Density-matrix bounds for nitrous acid (HONO) as the N–O2 bond stretches, (8e, 8o)

The model geometry is planar Cs, with these bond lengths in Å: N–O1 1.34; N–O2 1.18; O1–H 0.98. Angles: O2–N–O1 114°, H–O1–N 106°. Dihedral: H–O1–N–O2 0°. From there N–O2 is set to r = 1, 1.18, 1.4, 1.7, 2, 2.4 and 2.9 Å, the pieces moving rigidly. At each point H is the Coulomb Hamiltonian of 8 electrons in the 8 natural orbitals of a ¹A′ CASSCF/cc-pVDZ solution, with 8 inner orbitals (7 a′, 1 a″) kept full. This finite model is defined by its integrals in double precision, and its lower bounds say nothing about the continuum.

Orbitals at 1.18 Å (Cs labels; main atomic weights):
1 (a′): σ(O1–H); O1 2p 54%, H 1s 17%
2 (a′): σ(N–O2); O2 2p 42%, N 2p 30%
3 (a′): σ(N–O1); O1 2p 51%, N 2p 36%
4 (a″): π(N–O2); O2 2p 62%, N 2p 36%
5 (a″): π*(N–O2); N 2p 55%, O2 2p 37%
6 (a′): σ*(N–O); N 2p 29%, O1 2p 23%, N 2s 22%
7 (a′): σ*(N–O); N 2p 46%, O2 2p 19%, O1 2p 14%
8 (a′): σ*(O1–H); H 1s 55%, O1 2p 17%, non-valence 12%

E(r) is H's lowest singlet eigenvalue, in millihartree (mEh) from −204.658 hartree. The correlation energy will mean its depth below the restricted Hartree–Fock solution of H that is reached from Φ, the closed-shell determinant of these orbitals with most weight in that state. How do the lower bounds hold up along this path, and do MP2 or coupled cluster fall below them?

Energy bounds are rounded outwards (lower ones down, upper ones up), and MP2, CCSD and CCSD(T) energies towards E. The bounds' gaps, and the percentages that follow, come from the printed numbers.

⟨H⟩ is linear in the one- and two-electron density matrices (the moments), so its minimum under conditions that every state obeys is a lower bound, here certified in interval arithmetic. The minimizing moments are called the optimum. With annihilators a, occupations n = a†a and their total N, ⟨B†B⟩ ≥ 0 for any linear combination B of monomials aa (D), a†a† (Q) or a†a (G). For aaa (T1) or a†aa (T2), the three-electron terms cancel in ⟨B†B + BB†⟩ ≥ 0. The moments are spin-invariant, and obey the sum rules ⟨X(N − 8)⟩ = ⟨XS_z⟩ = 0 for X = 1 or a†a.

Full CI gives the trial state Ψ (¹A′), which is numerically exact, so the gaps below are the lower bounds' own slack.
r | natural occupations | weight of Φ | correlation energy | E ≤
1 Å | 1.99 1.98 1.97 1.96 0.04 0.03 0.02 0.01 | 0.95 | 119 | −52.272
1.18 Å | 1.98 1.97 1.97 1.93 0.07 0.03 0.02 0.02 | 0.93 | 149 | −149.194
1.4 Å | 1.98 1.97 1.94 1.85 0.14 0.06 0.03 0.02 | 0.88 | 191 | −116.150
1.7 Å | 1.98 1.97 1.84 1.65 0.35 0.16 0.03 0.02 | 0.75 | 233 | −42.61
2 Å | 1.98 1.97 1.61 1.33 0.67 0.39 0.03 0.02 | 0.52 | 235 | −5.77
2.4 Å | 1.98 1.97 1.29 1.09 0.91 0.71 0.03 0.02 | 0.30 | 246 | 3.977
2.9 Å | 1.98 1.97 1.11 1.03 0.97 0.89 0.03 0.02 | 0.22 | 254 | 5.717

Lower bounds, with each gap as a share of the correlation energy:
r | DQ | DQG | DQG+T1 | DQG+T1+T2
1 Å | −432 (319%) | −58.48 (5.2%) | −54.026 (1.5%) | −52.482 (0.18%)
1.18 Å | −780 (423%) | −157.97 (5.9%) | −152.11 (2.0%) | −149.654 (0.31%)
1.4 Å | −1240 (588%) | −129.39 (6.9%) | −121.48 (2.8%) | −117.408 (0.66%)
1.7 Å | −1459 (608%) | −62.9 (8.7%) | −51.11 (3.6%) | −45.63 (1.3%)
2 Å | −1521 (645%) | −22.88 (7.3%) | −12.63 (2.9%) | −8.42 (1.1%)
2.4 Å | −1572 (641%) | −9.22 (5.4%) | 0.67 (1.3%) | 2.959 (0.41%)
2.9 Å | −1619 (640%) | −4.27 (3.9%) | 3.66 (0.81%) | 5.362 (0.14%)
mean seconds | 0.2 | 0.4 | 0.8 | 5.6

Next is the DQG optimum, uncertified. An eigenvalue is the least value of a condition's mean square over B with coefficients of norm 1 (– if above −10⁻⁵).
r | DQG gap | largest difference from Ψ's occupations | T1 eigenvalue | T2 eigenvalue | gap closed by T1
1 Å | 6.208 | 0.0042 | −0.0053 | −0.0089 | 72%
1.18 Å | 8.776 | 0.0085 | −0.0073 | −0.013 | 67%
1.4 Å | 13.24 | 0.016 | −0.0093 | −0.016 | 60%
1.7 Å | 20.29 | 0.017 | −0.022 | −0.037 | 58%
2 Å | 17.11 | 0.028 | −0.031 | −0.053 | 60%
2.4 Å | 13.197 | 0.048 | −0.051 | −0.085 | 75%
2.9 Å | 9.987 | 0.033 | −0.043 | −0.072 | 79%

At 1.18 Å, Ψ has the leading weights |22220000⟩ 0.927, |22202000⟩ 0.028, |21211010⟩ 0.0052 (digits are occupations of that point's natural orbitals, in order). The DQG optimum violates T2, for example on orbitals 3 [σ(N–O1)], 4 [π(N–O2)] and 6, 7 [σ*(N–O)]. Take B₁ = a†₄↓a₇↑a₃↑ and B₂ = a†₄↓a₆↑a₃↑ (braces are anticommutators).
rounded mean of | Ψ | DQG
{B₁†, B₁} = n₃↑(1−n₄↓)n₇↑ + (1−n₃↑)n₄↓(1−n₇↑) = n₄↓ − n₃↑n₄↓ + n₃↑n₇↑ − n₄↓n₇↑ | 0.0113 | 0.0058
{B₂†, B₂} = n₃↑(1−n₄↓)n₆↑ + (1−n₃↑)n₄↓(1−n₆↑) | 0.0071 | 0.0037
{B₁†, B₂} = [n₃↑(1−n₄↓) − (1−n₃↑)n₄↓]a†₇↑a₆↑ = (n₃↑ − n₄↓)a†₇↑a₆↑ | 0.0072 | 0.0067
In the last column the cross term's size exceeds the Cauchy–Schwarz limit √(0.0058×0.0037) = 0.0046. For B = B₁ − B₂, ⟨B†B + BB†⟩ = 0.0058 + 0.0037 − 2×0.0067 = −0.0039, against 0.0040 in Ψ. Alone, this 2×2 block gives E ≥ −157.93, closing 0.5% of the gap.

That optimum also violates T1, for example on orbitals 1 [σ(O1–H)], 4 [π(N–O2)], 5 [π*(N–O2)] and 8 [σ*(O1–H)]. Take B₁ = a₈↓a₄↑a₁↑ and B₂ = a₅↑a₄↓a₄↑.
rounded mean of | Ψ | DQG
{B₁†, B₁} = n₁↑n₄↑n₈↓ + (1−n₁↑)(1−n₄↑)(1−n₈↓) = 1 − n₁↑ − n₄↑ − n₈↓ + n₁↑n₄↑ + n₁↑n₈↓ + n₄↑n₈↓ | 0.0049 | 0.0003
{B₂†, B₂} = n₄↑n₄↓n₅↑ + (1−n₄↑)(1−n₄↓)(1−n₅↑) | 0.0004 | 0.0002
{B₁†, B₂} = −[n₄↑ + (1−n₄↑)]a†₁↑a†₈↓a₅↑a₄↓ = −a†₁↑a†₈↓a₅↑a₄↓ | −0.0001 | −0.0020
In the last column the cross term's size exceeds the Cauchy–Schwarz limit √(0.0003×0.0002) = 0.0002. For B = B₁ + B₂, ⟨B†B + BB†⟩ = 0.0003 + 0.0002 − 2×0.0020 = −0.0035, against 0.0051 in Ψ. Alone, this 2×2 block gains next to nothing.

At 1.7 Å, where the DQG gap is largest in mEh, Ψ has the leading weights |22220000⟩ 0.748, |22202000⟩ 0.125, |22111100⟩ 0.042. The DQG optimum violates T2, for example on orbitals 3 [σ(N–O2)], 4 [π(N–O2)], 5 [π*(N–O2)] and 6 [σ*(N–O2)]. Take B₁ = a†₆↓a₅↓a₅↑ and B₂ = a†₃↓a₅↓a₄↑.
rounded mean of | Ψ | DQG
{B₁†, B₁} = n₅↑n₅↓(1−n₆↓) + (1−n₅↑)(1−n₅↓)n₆↓ = n₆↓ + n₅↑n₅↓ − n₅↑n₆↓ − n₅↓n₆↓ | 0.167 | 0.182
{B₂†, B₂} = (1−n₃↓)n₄↑n₅↓ + n₃↓(1−n₄↑)(1−n₅↓) | 0.005 | −0.003
{B₁†, B₂} = [n₅↓ + (1−n₅↓)]a†₃↓a†₅↑a₆↓a₄↑ = a†₃↓a†₅↑a₆↓a₄↑ | −0.019 | −0.040
The last column's −0.003 for B₂ is already impossible, and the cross term makes it worse. For B = B₁ + 3B₂, ⟨B†B + BB†⟩ = 0.182 − 9×0.003 − 6×0.040 = −0.085, against 0.098 in Ψ. Alone, this 2×2 block gives E ≥ −61.67, closing 6.1% of the gap.

That optimum also violates T1, for example on orbitals 4 [π(N–O2)], 5 [π*(N–O2)] and 6 [σ*(N–O2)]. Take B₁ = a₆↓a₅↑a₄↑ and B₂ = a₆↑a₅↑a₄↓.
rounded mean of | Ψ | DQG
{B₁†, B₁} = n₄↑n₅↑n₆↓ + (1−n₄↑)(1−n₅↑)(1−n₆↓) = 1 − n₄↑ − n₅↑ − n₆↓ + n₄↑n₅↑ + n₄↑n₆↓ + n₅↑n₆↓ | 0.014 | 0.008
{B₂†, B₂} = n₄↓n₅↑n₆↑ + (1−n₄↓)(1−n₅↑)(1−n₆↑) | 0.003 | −0.004
{B₁†, B₂} = [n₅↑ + (1−n₅↑)]a†₄↑a†₆↓a₆↑a₄↓ = a†₄↑a†₆↓a₆↑a₄↓ | 0.006 | 0.013
The last column's −0.004 for B₂ is already impossible, and the cross term makes it worse. For B = B₁ − B₂, ⟨B†B + BB†⟩ = 0.008 − 0.004 − 2×0.013 = −0.022, against 0.005 in Ψ. Alone, this 2×2 block gives E ≥ −62.24, closing 3.3% of the gap.

At 2.9 Å, Ψ has the leading weights |22111100⟩ 0.234, |22220000⟩ 0.220, |22202000⟩ 0.204. The DQG optimum violates T1, for example on orbitals 3 [σ(N–O2)], 4 [π(N–O2)], 5 [π*(N–O2)] and 6 [σ*(N–O2)]. Take B₁ = a₆↑a₄↓a₄↑ and B₂ = a₅↑a₄↑a₃↓.
rounded mean of | Ψ | DQG
{B₁†, B₁} = n₄↑n₄↓n₆↑ + (1−n₄↑)(1−n₄↓)(1−n₆↑) = 1 − n₄↑ − n₄↓ − n₆↑ + n₄↑n₄↓ + n₄↑n₆↑ + n₄↓n₆↑ | 0.375 | 0.488
{B₂†, B₂} = n₃↓n₄↑n₅↑ + (1−n₃↓)(1−n₄↑)(1−n₅↑) | 0.161 | 0.054
{B₁†, B₂} = −[n₄↑ + (1−n₄↑)]a†₄↓a†₆↑a₅↑a₃↓ = −a†₄↓a†₆↑a₅↑a₃↓ | 0.245 | 0.203
In the last column the cross term's size exceeds the Cauchy–Schwarz limit √(0.488×0.054) = 0.162. For B = B₁ − 2B₂, ⟨B†B + BB†⟩ = 0.488 + 4×0.054 − 4×0.203 = −0.108, against 0.039 in Ψ. Alone, this 2×2 block, the better of two tried, gives E ≥ −4.19, closing 0.8% of the gap.

MP2, CCSD (iterated from the CISD amplitudes) and CCSD(T) are floating-point values for the same H, on the restricted Hartree–Fock solution that Φ relaxes to. A value below a lower bound is marked with the first rung that shows it. A – means that the method was not run, the reference being too poor, or did not converge. Unmarked values lie above E.
r | HOMO–LUMO gap (hartree) | MP2 | CCSD | CCSD(T)
1 Å | 1.10 | −28.7 | −51.91 | −52.07
1.18 Å | 0.84 | −122.0 | −148.07 | −148.59
1.4 Å | 0.62 | −84.6 | −112.0 | −114.39
1.7 Å | 0.51 | 89.0 | −26.5 | −60.3 < DQG+T1
2 Å | 0.53 | 173.5 | −0.3 | −69.2 < DQG
2.4 Å | 0.53 | 202.2 | – | –
2.9 Å | 0.48 | 214.0 | – | –
CCSD(T) is below this H's exact energy at 1.7 Å and 2 Å, at 2 Å by at least −8.42 − (−69.2) = 60.78 mEh (26% of the correlation energy).

One point's lower bound and another's upper bound enclose E(2.9 Å) − E(1.18 Å), which the trial energies put at 154.911.
conditions | at least | at most | width over that
DQG | −4.27 − (−149.194) = 144.924 | 5.717 − (−157.97) = 163.687 | 12%
DQG+T1 | 3.66 − (−149.194) = 152.854 | 5.717 − (−152.11) = 157.827 | 3.2%
DQG+T1+T2 | 5.362 − (−149.194) = 154.556 | 5.717 − (−149.654) = 155.371 | 0.53%
DQG proves that 1.18 Å is the lowest of these points in this orbital space, whereas DQ cannot rule out 1 Å, 1.4 Å, 1.7 Å, 2 Å, 2.4 Å or 2.9 Å.